A spin-4 Bose gas with collision energies 0, 0, 6, 8, 5: bounds for all particle numbers

N bosons of spin f = 4 share one spatial mode, so each has 9 states. With n_F the number of pairs of total spin F = 0, 2, 4, 6, 8,
H = 6 n₄ + 8 n₆ + 5 n₈.
Bound the ground-state energy E_N for every N, and the energy per pair e = lim 2E_N/N².

Bounds are rounded outwards (lower ones down, upper ones up), and the certificate's constant and x_F terms down. Gaps and percentages come from the printed numbers.

The energy per pair is linear in the fractions x_F of pairs with each F, and any condensate bounds it from above. In one Zeeman state the x_F are squared Clebsch–Gordan coefficients, and the energies are about 5 for |4⟩, 6.4 for |3⟩, 6.078 for |2⟩, 4.734 for |1⟩ and 4.491 for |0⟩. The lowest has x = (1/9, 100/693, 162/1001, 20/99, 490/1287). Among all superpositions of two Zeeman states, the following have the two lowest interior minima. The state √p |4⟩ + √(1 − p) |−4⟩ has 5 p² + 5 (1 − p)² + (1866/715) p(1 − p), which is 2254/715 ≤ 3.153 at p = 1/2. The state √p |1⟩ + √(1 − p) |−1⟩ has at most 4.7340 p² + 4.7340 (1 − p)² + 5.8606 p(1 − p), which is at most 3.833 at p = 1/2. A search over all 9 amplitudes finds nothing below the best of these, so e ≤ 3.153, with x ≈ (0.111, 0.283, 0.098, 0.008, 0.500).

For k = 1, …, 8, the rank-k multipole's square, N + 2 Σ R_k(F) n_F with the 6j symbol R_k(F) = 9{4 4 F; 4 4 k}, isn't negative. So G_k = Σ R_k(F) x_F ≥ −1/(N − 1), which tends to 0. Minimizing over the x_F under such conditions bounds e from below. Start from e ≥ 0 at x₀ = 1, and each time impose the violated one that gains most. Only the closest runners-up are named, and bounds come from the unrounded minima.
1. G₁ = (−20 x₀ − 17 x₂ − 10 x₄ + x₆ + 16 x₈)/20 is −1 there. Imposing G₁ ≥ 0 gives e ≥ 2.575, at x₂ = 16/33 and x₈ = 17/33. In its place, G₃ (which was −1.0) would give 1.883, G₅ (which was −1.0) would give no gain and G₇ (which was −1.0) would give no gain.
2. G₆ = (2860 x₀ − 1469 x₂ + 1030 x₄ + 601 x₆ + 16 x₈)/2860 is −16/65 there. Imposing G₆ ≥ 0 gives e ≥ 2.647, at x₀ ≈ 0.158, x₂ ≈ 0.313 and x₈ ≈ 0.529. In its place, G₄ (which was −0.022) would give 2.584.
3. G₃ = (−770 x₀ − 167 x₂ + 365 x₄ − 119 x₆ + 196 x₈)/770 is −0.091 there. Imposing G₃ ≥ 0 gives e ≥ 3.096, at x₀ = 1/9, x₂ = 200/693, x₄ = 2/21 and x₈ = 50/99. In its place, G₇ (which was −0.078) would give 3.096.
All 8 now hold. As Σ x_F = 1,
6 x₄ + 8 x₆ + 5 x₈ ≥ 3.0958 + 0.786 G₁ + 2.64 G₆ + 4.95 G₃ + 5.0751 x₆,
so for every N, 3.0958 N(N − 1) − 8.376 N ≤ 2E_N ≤ (2254/715) N(N − 1). This certificate is rounded. The unrounded one, which isn't printed, proves the stronger 3.096.

Unrounded, the best condensate has G₁ = 0, G₂ ≈ 0.51, G₃ = 0, G₄ ≈ 0.098, G₅ = 0, G₆ ≈ 0.0056, G₇ = 0, G₈ ≈ 0.26. With its energy rounded up to 3.153, the excess of 0.0572 over 3.0958 comes from the certificate's terms (multiplier times value in the unrounded state), led by 5.0751·0.00808 for x₆ (72%) and 2.64·0.00559 for G₆ (26%). The other 2% is rounding.

Any q of the bosons have at least the q-particle ground energy, so that energy per pair also bounds e. It can be taken for the plain H, or after subtracting the best multiples of the G_k.
q | levels | e ≥, plain | e ≥, with G_k | gap | time
2 | 5 | 0.000 | 3.096 | 2.5% | <1 ms
3 | 13 | 1.759 | 3.098 | 2.4% | 0.1 s
4 | 33 | 1.759 | 3.105 | 2.1% | 0.3 s
6 | 151 | 2.310 | 3.115 | 1.7% | 0.6 s
8 | 526 | 2.548 | 3.121 | 1.4% | 2 s
Gaps are shares of 27/5 − 3.153, the gain over the mean pair energy. So 3.121 ≤ e ≤ 3.153, with the lower bound from the row q = 8, whose own certificate isn't printed. With the energy capped at that upper bound, the linear program proves that the optimal condensate has 0.105 ≤ x₀ and a spin per boson, √(20 G₁), of at most 0.70.

At finite N, the bounds on E_N are:
N | ≥ (same certificate) | ≥ (linear program at this N) | ≤ (diagonalization) | ≤ (condensate)
6 | 21.3 | 30.0 | 34.7 | 47.3
8 | 53.1 | 61.2 | 71.4 | 88.3
9 | 73.7 | 80.7 | 96.6 | 113.5
12 | 154.0 | 155.3 | 182.7 | 208.1
16 | 304.4 | 304.6 | 344.5 | 378.3